Levels of a spiked oscillator, bounded by its classical partition function

In the continuum in three dimensions, H = −∇² + V(r) (ħ = 1, mass ½), with V(r) = r² + 10/r⁶. Bound the lowest level E for ℓ = 0, 1, 2, 3, 4, 8 and 9, from integrals of the Boltzmann factor e^(−tV). Errors, in brackets, are relative to the kinetic energy.

Bounds are rounded outwards (lower ones down, upper ones up). Errors come from the printed numbers, unless stated otherwise.

Dividing out r^ℓ makes each of these levels a ground state in D = 3 + 2ℓ dimensions. There the classical partition function is Z = cJ/t^(D/2), with J = ∫r^(D−1) e^(−tV) dr and c = 2^(1−D)/Γ(D/2). Golden–Thompson gives e^(−tE) ≤ Z for every t (Symanzik's bound). One can instead bound the kinetic energy by the density's entropy (log-Sobolev), and then use Gibbs' variational principle. That raises the bound to E ≥ (D ln(e/2) − ln Z)/t, which is exact for an oscillator. For comparison, Hardy's inequality gives E ≥ min[V + 0.25(D − 2)²/r²]. From above, ψ = e^(−tV/2) has the energy ⟨V⟩ + 0.25t²⟨V′²⟩, where V′ = 2r − 60/r⁷. Integrals are enclosed in interval arithmetic, and errors are measured from the middle of a validated node count's interval.

For ℓ = 0, D = 3, c = 1/(2√π) and 6.003 < E < 6.004, with a kinetic energy near 1.46.
- Hardy's inequality gives the minimum of V + 0.25/r², at r ≈ 1.5, so E ≥ 3.22 (191%).
- Symanzik, at t = 2: J ≈ 0.002305 and ln Z ≈ −8.378, so E ≥ 4.18 (125%).
- Log-Sobolev, at t = 1.3: J ≈ 0.027123, so tE is at least about 0.9206 + 5.2664, and E ≥ 4.75 (86%). Numerically, Gibbs' step causes 31% of the unrounded error.
- The trial state, at t = 0.54: ⟨V⟩ ≈ 4.706 and ⟨V′²⟩ ≈ 24.489, so E ≤ 6.50 (34%).

The log-Sobolev bound in the other sectors:
ℓ | c | t | J | ln Z | lower
1 | 1/(12√π) | 1.2 | 0.1209 | −5.626 | 5.96 (34%)
2 | 1/(120√π) | 1.1 | 0.6471 | −6.129 | 7.52 (11%)
3 | 1/(1680√π) | 1.1 | 2.664 | −7.448 | 9.28 (3.1%)
4 | 1/(30240√π) | 1.03 | 18.794 | −8.1183 | 11.158 (0.81%)
8 | 1/(17643225600√π) | 1.004 | 56084.24 | −13.269297 | 19.02340 (0.0052%)
9 | 1/(670442572800√π) | 1.002 | 545898.4 | −14.614360 | 21.01623 (0.0018%)

The other two lower bounds, the trial state's upper bound, and the true level with its uncertified kinetic energy:
ℓ | Hardy | Symanzik | trial state | E between | ⟨T⟩
1 | 4.03 (130%) | 4.93 (85%) | 7.08 (21%) | 6.647 and 6.648 | 2.02
2 | 5.45 (80%) | 5.92 (64%) | 8.17 (11%) | 7.836 and 7.837 | 2.98
3 | 7.20 (54%) | 7.10 (56%) | 9.62 (5.2%) | 9.406 and 9.407 | 4.11
4 | 9.10 (40%) | 8.39 (53%) | 11.32 (2.3%) | 11.2006 and 11.2007 | 5.26
8 | 17.01 (21%) | 14.03 (53%) | 19.0268 (0.031%) | 19.023887 and 19.023888 | 9.46
9 | 19.0 (19%) | 15.4 (53%) | 21.0176 (0.011%) | 21.016414 and 21.016415 | 10.5

Hardy beats Symanzik for ℓ = 3, 4, 8 and 9, but never beats log-Sobolev here.